Using the spin of an open shell in a 2-RDM bound: 7 electrons in 6 orbitals of the chloromethyl radical with the three bonds at C each 40° out of plane

The chloromethyl radical (CH₂Cl, SMILES [CH2]Cl), with the three bonds at C each 40° out of plane. Bond lengths in Å: C–Cl 1.68; C–H3 1.07. We keep 7 electrons in 6 localized ROHF/6-31G orbitals of the doublet, and freeze the other 18. Filled in the mean field: 1 = σ(C–Cl), 2 = σ(C–H3), 3 = p(Cl). Half filled: 4 = sp(C). Empty: 5 = σ*(C–Cl), 6 = σ*(C–H3).

H = Σ h_pq E_pq + ½ Σ (pq|rs)(E_pq E_rs − δ_qr E_ps), where E_pq = a_p†a_q + b_p†b_q, and a and b annihilate up and down electrons. Our bounds are for this finite model, defined by these rounded integrals, with h_pq = h_qp, (pq|rs) = (qp|rs) = (rs|pq) and all others zero. Repulsion integrals under 15 were replaced by their mean field. All energies are in millihartree.
h11 = −3477, h22 = −3215, h33 = −2686, h44 = −2736, h55 = −2641, h66 = −2314, h12 = −218, h13 = −43, h15 = −144, h16 = −61, h23 = −52, h24 = −16, h25 = −125, h26 = −226, h34 = 125, h35 = 7, h36 = 35, h45 = −37, h46 = −4, h56 = 36
(11|11) = 617, (11|22) = 401, (11|33) = 437, (11|44) = 417, (11|55) = 533, (11|66) = 394, (22|22) = 695, (22|33) = 281, (22|44) = 446, (22|55) = 430, (22|66) = 632, (33|33) = 500, (33|44) = 296, (33|55) = 392, (33|66) = 279, (44|44) = 592, (44|55) = 453, (44|66) = 439, (55|55) = 527, (55|66) = 420, (66|66) = 628
(12|12) = 17, (13|13) = 32, (14|14) = 23, (15|15) = 130, (24|24) = 35, (25|25) = 26, (26|26) = 156, (34|34) = 41, (35|35) = 19, (45|45) = 39, (46|46) = 36, (56|56) = 19
(11|12) = 30, (11|16) = 15, (11|25) = 34, (11|26) = 62, (11|45) = 37, (11|46) = −21, (22|12) = 22, (22|13) = 19, (22|15) = 98, (22|16) = 23, (22|24) = −18, (22|25) = 15, (22|34) = −53, (22|36) = −18, (22|45) = −32, (22|46) = 41, (33|14) = −19, (33|15) = −78, (33|25) = 21, (33|34) = 59, (33|45) = 28, (44|14) = 38, (44|15) = 106, (44|24) = 34, (44|26) = 101, (44|34) = −79, (44|45) = −17, (44|46) = −27, (55|12) = 20, (55|15) = 50, (55|25) = 21, (55|26) = 87, (55|34) = −19, (55|46) = −19, (66|12) = 15, (66|13) = 15, (66|15) = 94, (66|16) = 18, (66|24) = −26, (66|26) = −23, (66|34) = −50, (66|36) = −15, (66|45) = −23, (66|46) = 29
(12|25) = 18, (13|35) = −17, (14|15) = 30, (14|34) = −15, (15|26) = 47, (15|34) = −53, (15|45) = −15, (24|26) = 35, (25|56) = 19, (26|34) = −22, (26|46) = −27, (34|45) = 15

How cheaply can we narrow the window on the energy E of the lowest doublet, and how much comes from its spin alone? The variational 2-RDM (two-electron reduced density matrix) lower bound, or bootstrap, is a semidefinite program. Its unknowns are the one- and two-body moments (expectation values), and it minimizes ⟨H⟩ under conditions that the true state meets. The moments that it finds, the minimizer, need not be those of any state. They can be taken real, and averaged over spin rotations. For an open shell, averaging over rotations makes the program smaller but the bound weaker. We start with the sum rules ⟨N⟩ = 7, ⟨E_pq N⟩ = 7⟨E_pq⟩ and ⟨S²⟩ = ¾, and with ⟨O†O⟩ ≥ 0 for every O that removes two electrons (the P condition), adds two (Q) or moves one (G). Our plan from the start is to take the state with Sz = S in place of the average over rotations. In the first step we compare that with some cheap conditions, and then we set a target for the gap. At each later step we try further conditions, going on to larger ones, up to a limit, if none gains much. We shortlist them by their results, and from that list keep the cheapest that meets the target, or else the cheapest that gains at least half as much as the best.

For orbital 1, say, α1 = a1†a1, β1 = b1†b1, α1′ = 1 − α1, n1 = E11, m1 = 2 − n1, S1 is its spin, and z1 and s1 project on zero and single occupation. A configuration lists the number of electrons in each orbital. The upper bound comes from a trial state, here the lowest doublet eigenvector, at −13120.973. Its main configurations, with their weights rounded down, are 222100 97.0%, 202102 0.78%, 022120 0.60%, 121210 0.44%, 221200 0.38%, 112111 0.16%. Numbers are computed in floating point unless they are called proved. Proved bounds are rounded outwards. Unproved energies and gains can be off by 1 in their last digit, as we round them so that they add up. Working uses the printed numbers, an expectation value given without working uses the unrounded moments, and a 0 may be a small number rounded.

Step 1. P, Q and G give −13124.075, which leaves a gap of 3.102. We show a few of the moments, rounded, in units of 10⁻⁴. We mostly pick ones that differ a lot from the trial state's, or that a test below depends on.
moment | meaning | trial state | minimizer
z2 | σ(C–H3) empty | 94 | 115
m1n6 | holes in σ(C–Cl) times electrons in σ*(C–H3) | 25 | 128
m2n6 | holes in σ(C–H3) times electrons in σ*(C–H3) | 378 | 440
n5n6 | electrons in σ*(C–Cl) times electrons in σ*(C–H3) | 23 | 191
S2·S4 | spin correlation of σ(C–H3) and sp(C) | 0 | 29
S4·S6 | spin correlation of sp(C) and σ*(C–H3) | 0 | 8
E52² | a pair from σ(C–H3) to σ*(C–Cl) | −297 | −758
Against the trial state, the minimizer changes the terms of H that move no electrons by +5.69. Among the others, it saves most on moving a pair from σ(C–H3) to σ*(C–Cl) (−1.20), then a pair from σ(C–H3) to σ*(C–H3) (−0.86), then two electrons from σ(C–Cl) and p(Cl) to sp(C) and σ*(C–Cl) (−0.69).

In this step we search separately for inequalities that involve the total spin, and reserve up to two numbered tests for them, even if other kinds of test promise more. To find the other numbered tests, we scan thousands of simple inequalities and equations at the minimizer, and pick a few that it breaks, favouring short ones with a large estimated gain.

(1) Let T = S3 + S4, the spin of p(Cl) and sp(C), and R = S − T. They must couple to spin ½, so T·S = ½(S² + T² − R²) is 0 if T² = 0, and otherwise has these ranges: T² = ¾, −¼ to ¾; T² = 2, −½ to 1. So T² − T·S ≥ 0.
⟨T·R⟩ = ⟨S1·S3 + S2·S3 + S3·S5 + S3·S6 + S1·S4 + S2·S4 + S4·S5 + S4·S6⟩ = 2 + (−1) + 1 + (−2) + 0 + 29 + (−6) + 8 = 31
With T·S = T² + T·R, ⟨T² − T·S⟩ = ⟨−T·R⟩ = −31, which is impossible. The trial state gives 4.5.

(2) The spin of sp(C) can couple to σ(C–H3) only while that holds one electron, and S2·S4 is −¾ in a singlet and ¼ in a triplet. So S2·S4 ≤ ¼ s2.
⟨¼ s2 − S2·S4⟩ = ¼(30) − 29 = −21.5, which is impossible. The trial state gives 8.4. Mixing in 21.5/29.9 ≈ 72% of the trial state would repair it, so alone it can close at most that much of the gap.

(3) X = α1′ + α2′ − α6 takes integer values, so X(X − 1) ≥ 0.
⟨½X(X − 1)⟩ = ⟨α6 + α1′α2′ − α1′α6 − α2′α6⟩ = 117 + 17 − 33 − 115 = −14, which is impossible. The trial state gives 2.2.

Erdahl's T1 condition is ⟨O†O + OO†⟩ ≥ 0 for any sum O of products of three annihilators. The three-body terms cancel. T2 is like T1, but for products of a creator followed by two annihilators. Braces limit O to some orbitals. Doublet or quartet limits O to that spin. We can ask that a few orbitals have a positive reduced density matrix, with only the electron numbers and spins that the other orbitals can complete. Its higher moments are new unknowns, shared with any other condition on those orbitals.
A condition's cost is its number of Lagrange multipliers: one for an equation or inequality, and r(r + 1)/2 for each spin block with r rows, which makes 2034 for P, Q and G. Its least eigenvalue is that of its matrix at the current minimizer, in the moments' units, with a row for each distinct product of operators. Its gain is the rise in the bound when we add it and solve again. A density matrix has a row for each allowed state. Higher moments are chosen to make the least eigenvalue as large as possible, even where kept conditions share them.
Instead of averaging over rotations, we can take the member |ψ⟩ of the multiplet with Sz = S. Its up and down moments are then separate unknowns, the sum rules say that N↑ − 4, N↓ − 3 and S₊ = Σ a_p†b_p annihilate it, and each block has one change in Sz instead of one spin.
To search for good orbitals for a type of condition, we estimate the gains of many choices, solve with up to three of the most promising, and list the best. Other candidates may just take the orbitals of a numbered test. In all we solve with 16 conditions, and list 10.
condition | cost | least eigenvalue | gain
(2) alone | 1 | – | 0.045
(1) alone | 1 | – | 0.217
(3) alone | 1 | – | 0.117
(1) for every choice of orbitals | 15 | – | 0.241
(3) for every choice of orbitals | 20 | – | 0.117
T1 on {1,2,4,6} | 220 | −44 | 0.678
quartet T2 on {1,2,5,6} | 300 | −32 | 0.632
density matrices of {1,4,5}, {1,5,6}, {2,4,6} and {2,5,6} | 416 | −3.6 | 1.231
T1 on {1,2,4,5,6} | 875 | −49 | 1.520
P, Q and G for Sz = S | 5772 | – | 1.672
Taking Sz = S gains most in this table, but we put a low cap on the others' cost. Adding all of T1 instead would gain 2.054 at a cost of 2695. As planned, we take Sz = S from now on, and the gap falls to 1.430. We set a target of 0.15.

Step 2.
moment | meaning | trial state | minimizer
m2n6 | holes in σ(C–H3) times electrons in σ*(C–H3) | 378 | 409
n5n6 | electrons in σ*(C–Cl) times electrons in σ*(C–H3) | 23 | 108
α3 − β3 | spin density of p(Cl) | 103 | 118
α4 − β4 | spin density of sp(C) | 9861 | 9836
E52² | a pair from σ(C–H3) to σ*(C–Cl) | −297 | −616

The negative eigenvalues of the whole T1 matrix, over spin orbitals, add up to −404 in those units, with most weight on products of the orbitals 125 (11%), 256 (10%), 266 (6%) and 126 (6%). Those of T2 add up to −1955, led by 6†15 (4%), 2†26 (4%), 5†26 (4%) and 1†26 (4%).

(4) In a doublet, the spins of p(Cl) and sp(C) are correlated equally along every axis, since 3 S3z S4z − S3·S4 has spin 2, which can't couple ½ to ½.
⟨3 S3z S4z − S3·S4⟩ = ⟨−½ α3′α4 + ½ β3′α4 + ½ α3′β4 + a3†b4†b3a4 − ½ β3′β4⟩ = −½(6) + ½(109) + ½(1) + 6 − ½(120) = −2, which is impossible.

(5) This tests the amplitude for moving an electron from σ(C–H3) to sp(C) with the T1 operators u = a2a6b6, v = a4a6b6 and w = a2a5b5, writing (u,v) for ⟨u†v + vu†⟩.
(u,u) = ⟨α2α6β6 + α2′α6′β6′⟩ = ⟨α2′ − α2′α6 − α2′β6 + α6β6⟩ = 117 − 113 − 88 + 90 = 6
(v,v) = ⟨α4α6β6 + α4′α6′β6′⟩ = ⟨1 − α4 − α6 − β6 + α4α6 + α4β6 + α6β6⟩ = 10000 − 9979 − 119 − 103 + 108 + 93 + 90 = 90
(w,w) = ⟨α2α5β5 + α2′α5′β5′⟩ = ⟨α2′ − α2′α5 − α2′β5 + α5β5⟩ = 117 − 30 − 32 + 79 = 134
(u,v) = ⟨−a4†a2 + a4†a2α6 + a4†a2β6⟩ = −12 + 17 + 19 = 24
(u,w) = ⟨a6†b6†b5a5⟩ = 24
(v,w) = 0
For O = 7u − 2v − w, (O,O) = 49(6) + 4(90) + 134 − 28(24) − 14(24) + 4(0) = −220, which is impossible. The trial state gives 149.

Three sets in braces give the orbitals for each of O's three factors. Spin-resolved P, Q and G count only the part of O|ψ⟩ whose spin equals its Sz = M ≥ 0. With O′ = [S₊, O] and O″ = [S₊, O′], its squared norm is ⟨O†O⟩ − ⟨O′†O′⟩/(2M + 2) + ⟨O″†O″⟩/(2(2M + 2)(2M + 3)). The quadrupole sum rules say that all two-body operators of spin 2 have zero expectation in a doublet.
We solve with 14 conditions, and list 11.
condition | cost | least eigenvalue | gain
(5) with any coefficients | 6 | −4.7 | 0.036
T2 on {1,2} | 116 | 4.2 | 0.000
quadrupole sum rules | 120 | – | 0.097
density matrix of {2,5,6} | 218 | – | 0.252
density matrices of all pairs | 390 | – | 0.000
T1 on {1,2,5,6} | 620 | −16 | 0.320
T1 on {2,4,5,6} | 620 | −7.5 | 0.262
T2 on {1,5}†{2,4,6}{2,4,6} | 642 | −13 | 0.068
spin-resolved Q | 786 | −3.8 | 0.030
spin-resolved P | 786 | −1.9 | 0.007
spin-resolved G | 3294 | −7.3 | 0.142
We keep the density matrix of {2,5,6}, and the gap falls to 1.178.

Step 3.
moment | meaning | trial state | minimizer
m3n6 | holes in p(Cl) times electrons in σ*(C–H3) | 9 | 38
n5n6 | electrons in σ*(C–Cl) times electrons in σ*(C–H3) | 23 | 72
α3 − β3 | spin density of p(Cl) | 103 | 117
α4 − β4 | spin density of sp(C) | 9861 | 9836
E51E43 | electrons from σ(C–Cl) to σ*(C–Cl) and from p(Cl) to sp(C) | 939 | 990

The negative eigenvalues of T1 add up to −290, led by 256 (12%), 125 (8%), 156 (6%) and 246 (6%). Those of T2 add up to −1351, led by 2†26 (4%), 1†26 (4%), 6†26 (3%) and 2†25 (3%).

(6) This tests the amplitude for moving an electron from sp(C) to σ*(C–Cl) with the T1 operators u = b3b4b6, v = b1b4b6, w = b1b5b6 and x = b3b5b6.
(u,u) = ⟨β3β4β6 + β3′β4′β6′⟩ = ⟨β3′ − β3′β4 − β3′β6 + β4β6⟩ = 124 − 120 − 18 + 14 = 0
(v,v) = ⟨β1β4β6 + β1′β4′β6′⟩ = ⟨β1′ − β1′β4 − β1′β6 + β4β6⟩ = 112 − 41 − 10 + 14 = 75
(w,w) = ⟨β1β5β6 + β1′β5′β6′⟩ = ⟨β1′ − β1′β5 − β1′β6 + β5β6⟩ = 112 − 102 − 10 + 14 = 14
(x,x) = ⟨β3β5β6 + β3′β5′β6′⟩ = ⟨β3′ − β3′β5 − β3′β6 + β5β6⟩ = 124 − 36 − 18 + 14 = 84
(u,v) = ⟨−b3†b1 + b3†b1β4 + b3†b1β6⟩ = −12 + 11 + 5 = 4
(u,w) = ⟨b1†b5†b4b3⟩ = 0
(u,x) = ⟨−b5†b4β3′ + b5†b4β6⟩ = −12 + (−6) = −18
(v,w) = ⟨−b5†b4β1′ + b5†b4β6⟩ = −19 + (−6) = −25
(v,x) = ⟨b3†b5†b4b1⟩ = 52
(w,x) = ⟨−b3†b1 + b3†b1β5 + b3†b1β6⟩ = −12 + 4 + 5 = −3
For O = 3u − v − w + x, (O,O) = 9(0) + 75 + 14 + 84 − 6(4) − 6(0) + 6(−18) + 2(−25) − 2(52) − 2(−3) = −107, which is impossible. The trial state gives 33. So alone it can close at most 107/140 ≈ 76% of the gap.

T2′ extends T2 by letting each of its two squares add its own single annihilators, on any of the same orbitals, to O.
We solve with 18 conditions, and list 12.
condition | cost | least eigenvalue | gain
(6) alone | 1 | – | 0.020
T2 on {1,2} | 116 | 8.1 | 0.000
quadrupole sum rules | 120 | – | 0.098
T1 on {6}{1,3}{4,5} | 176 | −9.6 | 0.021
density matrix of {1,2,6} | 218 | – | 0.168
T1 on {1,2,5,6} | 620 | −9.9 | 0.137
T2 on {1,2,5,6}†{6}{2,4} | 672 | −2.1 | 0.014
spin-resolved P | 786 | −1.8 | 0.005
spin-resolved Q | 786 | −2.5 | 0.037
T2′ on {2,4}†{1,2}{1,2,5,6} | 2090 | −7.9 | 0.038
T1 on {1,2,6}{2,4,5,6}{2,4,5,6} | 2090 | −13 | 0.437
spin-resolved G | 3294 | −7.7 | 0.141
We keep T1 on {1,2,6}{2,4,5,6}{2,4,5,6}, and the gap falls to 0.741.

Step 4.
moment | meaning | trial state | minimizer
m3n6 | holes in p(Cl) times electrons in σ*(C–H3) | 9 | 35
α3 − β3 | spin density of p(Cl) | 103 | 112
α4 − β4 | spin density of sp(C) | 9861 | 9844
E32 | an electron from σ(C–H3) to p(Cl) | 21 | 32
E51E43 | electrons from σ(C–Cl) to σ*(C–Cl) and from p(Cl) to sp(C) | 939 | 974
Against the trial state, the minimizer changes the terms of H that move no electrons by +1.98. Among the others, it saves most on moving two electrons from σ(C–Cl) and p(Cl) to sp(C) and σ*(C–Cl) (−0.37), then a pair from σ(C–Cl) to σ*(C–Cl) (−0.30), then two electrons from σ(C–Cl) and σ(C–H3) to σ*(C–Cl) and σ*(C–H3) (−0.27).

The negative eigenvalues of T1 add up to −122, led by 256 (11%), 356 (7%), 236 (6%) and 246 (6%). Those of T2 add up to −631, led by 1†26 (4%), 2†26 (3%), 6†26 (3%) and 2†25 (2%).

(7) In a doublet, the spins of sp(C) and σ*(C–Cl) are correlated equally along every axis, since S4·S5 − 3 S4z S5z has spin 2, which can't couple ½ to ½.
⟨S4·S5 − 3 S4z S5z⟩ = ⟨−½ α4α5 + ½ β4α5 + ½ α4β5 − a4†b5†b4a5 − ½ β4β5⟩ = −½(113.6) + ½(47.9) + ½(104.3) − 5.3 − ½(31.9) = −1.95, which is impossible.

(8) This tests the amplitude for moving an electron from σ(C–H3) to p(Cl) with the T1 operators u = b2b4b6, v = b3b4b6, w = b3b4b5 and x = b3b5b6.
(u,u) = ⟨β2β4β6 + β2′β4′β6′⟩ = ⟨β2′ − β2′β4 − β2′β6 + β4β6⟩ = 119 − 30 − 99 + 12 = 2
(v,v) = ⟨β3β4β6 + β3′β4′β6′⟩ = ⟨β3′ − β3′β4 − β3′β6 + β4β6⟩ = 120 − 115 − 15 + 12 = 2
(w,w) = ⟨β3β4β5 + β3′β4′β5′⟩ = ⟨β3′ − β3′β4 − β3′β5 + β4β5⟩ = 120 − 115 − 35 + 32 = 2
(x,x) = ⟨β3β5β6 + β3′β5′β6′⟩ = ⟨β3′ − β3′β5 − β3′β6 + β5β6⟩ = 120 − 35 − 15 + 9 = 79
(u,v) = ⟨−b3†b2 + b3†b2β4 + b3†b2β6⟩ = −25 + 18 + 4 = −3
(u,w) = ⟨b2†b6†b5b3⟩ = −2
(u,x) = ⟨b3†b5†b4b2⟩ = −6
(v,w) = ⟨−b6†b5β3′ + b6†b5β4⟩ = −(−4) + (−4) = 0
(v,x) = ⟨−b5†b4β3′ + b5†b4β6⟩ = −13 + 1 = −12
(w,x) = ⟨b6†b4β3′ − b6†b4β5⟩ = 5 − 4 = 1
For O = 4u + 4v + 2w + x, (O,O) = 16(2) + 16(2) + 4(2) + 79 + 32(−3) + 16(−2) + 8(−6) + 16(0) + 8(−12) + 4(1) = −117, which is impossible. The trial state gives 76. So alone it can close at most 117/193 ≈ 61% of the gap.

We solve with 21 conditions, and list 12. From a long list like this one we also drop some at random, but never the best of all.
condition | cost | least eigenvalue | gain
(8) alone | 1 | – | 0.012
(8) with any coefficients | 10 | −3.6 | 0.014
quadrupole sum rules | 120 | – | 0.051
T1 on {1,2,3,5} | 620 | −3.4 | 0.042
spin-resolved Q | 786 | −2.2 | 0.026
spin-resolved P | 786 | −0.59 | 0.003
density matrices of {1,2,5}, {1,3,4}, {2,3,6} and {3,4,5} | 872 | – | 0.026
T2 on {2,6}†{2,3,6}{2,4,6} | 1796 | −3.2 | 0.006
T1 on {1,2,3,4,5} | 2660 | −4.6 | 0.111
spin-resolved G | 3294 | −4.1 | 0.074
all of T1 | 8610 | −11 | 0.379
T2′ on {1,2,4,5} | 9912 | −2.1 | 0.026
We keep all of T1, and the gap falls to 0.362.

Step 5. The unit is now 10⁻⁵.
moment | meaning | trial state | minimizer
m3 | holes in p(Cl) | 1129 | 1208
n5n6 | electrons in σ*(C–Cl) times electrons in σ*(C–H3) | 226 | 335
α3 − β3 | spin density of p(Cl) | 1030 | 1091
α4 − β4 | spin density of sp(C) | 98609 | 98526
E51E43 | electrons from σ(C–Cl) to σ*(C–Cl) and from p(Cl) to sp(C) | 9394 | 9642

The whole T1 matrix has hardly any negative part. The negative eigenvalues of T2 add up to −883, led by 6†26 (5%), 1†15 (4%), 2†26 (4%) and 5†15 (3%).

(9) In a doublet, the spins of p(Cl) and sp(C) are correlated equally along every axis, since S3·S4 − 3 S3z S4z has spin 2, which can't couple ½ to ½.
⟨S3·S4 − 3 S3z S4z⟩ = ⟨½ α3′α4 − ½ β3′α4 − ½ α3′β4 − a3†b4†b3a4 + ½ β3′β4⟩ = −4, which is impossible.

We solve with 13 conditions, and list 12.
condition | cost | least eigenvalue | gain
quadrupole sum rules | 120 | – | 0.017
density matrix of {1,2,5} | 218 | – | 0.001
density matrices of all pairs | 390 | – | 0.000
spin-resolved P | 786 | −1.1 | 0.001
spin-resolved Q | 786 | −4.8 | 0.006
density matrices of {1,2,3}, {1,2,4}, {1,2,5} and {1,2,6} | 872 | – | 0.002
T1 on {1,2,3,4,5} | 2660 | 1.1 | 0.000
spin-resolved G | 3294 | −7.0 | 0.020
T2 on {1,2,4,5,6}†{1,2,6}{1,2,4,6} | 12060 | −2.3 | 0.001
T2 on {1,2,4,5,6}†{1,2,4,6}{1,2,4,5,6} | 31620 | −16 | 0.044
T2′ on {1,2,4,5,6} | 36960 | −31 | 0.088
all of T2 | 102132 | −37 | 0.338
The last addition has cut the gain of T1 on {1,2,3,4,5} from 0.111 to 0.000. We keep all of T2, and the gap falls to 0.024.

That meets the target. All three spin-resolved conditions and the quadrupole sum rules, in place of our additions, would leave 1.175. Leaving out each addition in turn would lose 0.000, 0.000, 0.000 and 0.338. So all of T1, the costliest that the target can spare, could now be dropped, which would save 8610 and leave a gap of 0.024. For comparison, P, Q and G for Sz = S would leave 0.362 with all of T1 at a cost of 8610, or 0.024 with all of T2′ at a cost of 109632.

For the conditions that we kept, the Lagrange multipliers write H as a constant plus terms with nonnegative expectation values (a sum-of-squares certificate, too long to print). Rounding them and the trial state, checking in exact arithmetic and rounding the result outwards proves −13120.998 ≤ E ≤ −13120.973.
Evaluating the certificate in the trial state shows where the remaining gap is, rounded so as to add up: 0.001 in Q and 0.023 in all of T2. The other conditions have under 0.001 each.